Four neutrons in the 0i13/2 shell with a Gaussian force: bounds on the lowest I = 16 level

Four neutrons occupy one j = 13/2 orbit, a finite basis of 14 states, as in the simplest model of ¹⁸⁶Pb on a ¹⁸²Pb core. In MeV,
H = −2 n₀ − 1.4 n₂ − 0.85 n₄ − 0.59 n₆ − 0.49 n₈ − 0.47 n₁₀ − 0.51 n₁₂,
where n_J counts the pairs of angular momentum J = 0, 2, …, 12. The pair energies come, scaled and rounded, from an attraction ∝ exp(−r²/μ²) that is the same in all partial waves, with μ = 1 in units of the oscillator length. Bound E, the lowest of the two levels with total spin I = 16.

Bounds are rounded outwards (lower ones down, upper ones up), and the certificate's collected terms down. Gaps and percentages come from the printed numbers.

⟨H⟩ depends only on the mean n_J ≥ 0, so minimizing it under any conditions that every state obeys bounds E from below. There are 4·3/2 = 6 pairs, so E ≥ 6·(−2) = −12. Written as a sum over pairs, I² fixes X = 6 n₂ + 20 n₄ + 42 n₆ + 72 n₈ + 110 n₁₀ + 156 n₁₂ at I(I + 1) + 4·2·j(j + 1) = 272 + 390 = 662. These sum rules give −5.68, at n₀ = 137/78 and n₁₂ = 331/78.

The square of the rank-k multipole operator (k = 2, …, 13) can't be negative. Recoupled into pairs, it is G_k = 4 + 2 Σ R_k(J) n_J ≥ 0, with R_k(J) = −14{13/2 13/2 J; 13/2 13/2 k} (a 6j symbol). With v particles unpaired (the seniority), the quasi-spin Casimir gives n₀ = (4 − v)(12 − v)/28. Only v = 4 occurs here, so n₀ = 0.

Of these 13 inequalities the minimum violates four. Each step imposes the violated one that raises the bound most. Bounds come from the unrounded minima.
1. G₃ = 4 − (48620 n₀ + 31603 n₂ + 2105 n₄ − 19994 n₆ − 16654 n₈ + 10725 n₁₀ + 17303 n₁₂)/24310 is −2.53 there. Imposing G₃ ≥ 0 gives E ≥ −4.69, at n₀ ≈ 1.10, n₈ ≈ 1.21 and n₁₂ ≈ 3.68. In its place, n₀ ≤ 0 would give −4.69, G₅ (which was −2.9) would give −4.91 and G₇ (which was −0.47) would give −5.58.
2. Imposing n₀ ≤ 0 gives E ≥ −4.29, at n₂ ≈ 1.39, n₈ ≈ 0.779 and n₁₂ ≈ 3.83. In its place, G₅ (which was −2.0) would give −4.47.
3. G₅ = 4 − (184756 n₀ + 39083 n₂ − 81415 n₄ − 2886 n₆ + 64614 n₈ − 60159 n₁₀ + 73931 n₁₂)/92378 is −0.20 there. Imposing G₅ ≥ 0 gives E ≥ −4.29, at n₂ ≈ 1.36, n₆ ≈ 0.296, n₈ ≈ 0.439 and n₁₂ ≈ 3.91.
Now all 13 hold. For a certificate, subtract the conditions with rounded multipliers, collect terms, and give all 6 pairs the lowest coefficient:
H ≥ H − 0.3 G₃ − 0.358 (−n₀) − 0.0021 G₅ − 0.00476 (X − 662)
≥ 1.942 − 1.038 n₀ − 1.038 n₂ − 0.922 n₄ − 1.037 n₆ − 1.037 n₈ − 0.863 n₁₀ − 1.038 n₁₂
≥ 1.942 − 6·1.038 ≥ −4.29.
Leaving out one group at a time, the linear program falls to −4.69 without the odd-rank G_k and to −4.47 without seniority, and can spare the even-rank G_k.

Trial states in this sector bound E from above. One of greatest G₂, with n_J ≈ 0, 0, 0.84, 0.23, 0.91, 1.24, 2.78, gives E ≤ −3.29. The best I = 16 vector in 5 determinants (3 ms), with n_J ≈ 0, 0, 0.87, 0.24, 0.76, 1.41, 2.72, gives E ≤ −3.30. The best vector's excess of 0.99 MeV over −4.29 comes from the certificate's terms (multiplier times value in the unrounded state), led by 0.3·2.08 for G₃ (63%), 0.175·1.41 for n₁₀ (25%) and 0.116·0.867 for n₄ (10%). The other 2% is rounding and smaller terms.

For O of the form a†a†a† (T1) or a†a†a (T2), the three-body terms of O†O + OO† ≥ 0 cancel, which leaves 34 matrix conditions on the n_J, of size ≤ 7. Step 3 violates ten, above all T2 at rank 7/2. That one implies −86 n₀ − 12 n₂ + 131 n₄ + 63 n₆ − 3 n₈ + 138 n₁₀ − 53 n₁₂ ≥ 0, where step 3 has −206, and this cut alone gives −4.08. With all 34, a minimum (uncertified) has n_J ≈ 0, 0.82, 0.21, 0.33, 0.39, 1.11, 3.13.
conditions | E ≥ | gap | time
sum rules | −5.68 | 156% | <1 ms
linear program | −4.29 | 65% | 1 ms
+ T1 | −4.29 | 65% | 20 ms
+ T2 | −3.84 | 35% | 50 ms
Gaps to the upper bound are shares of the 1.53 MeV spread of the pair energies. So −3.84 ≤ E ≤ −3.30 MeV, with the lower bound from the T2 row, whose own certificate isn't printed.

Nearby spins have these numbers of levels, two lower bounds and upper bound.
I | levels | linear program | + T1, T2 | E ≤
12 | 4 | −5.06 | −4.75 | −4.46
13 | 2 | −4.71 | −4.33 | −3.73
14 | 3 | −4.58 | −4.18 | −3.84
15 | 1 | −4.44 | −4.02 | −3.22
16 | 2 | −4.29 | −3.84 | −3.30
17 | 1 | −4.12 | −3.66 | −2.97
18 | 1 | −3.95 | −3.47 | −3.05
20 | 1 | −3.52 | −3.03 | −2.98
A further trial vector, of unrestricted spin, puts the ground state at or below −5.97. Run on all 19 possible spins, listed or not, the linear program proves that it has I = 0, the least bound among the rest being −5.81 at I = 2.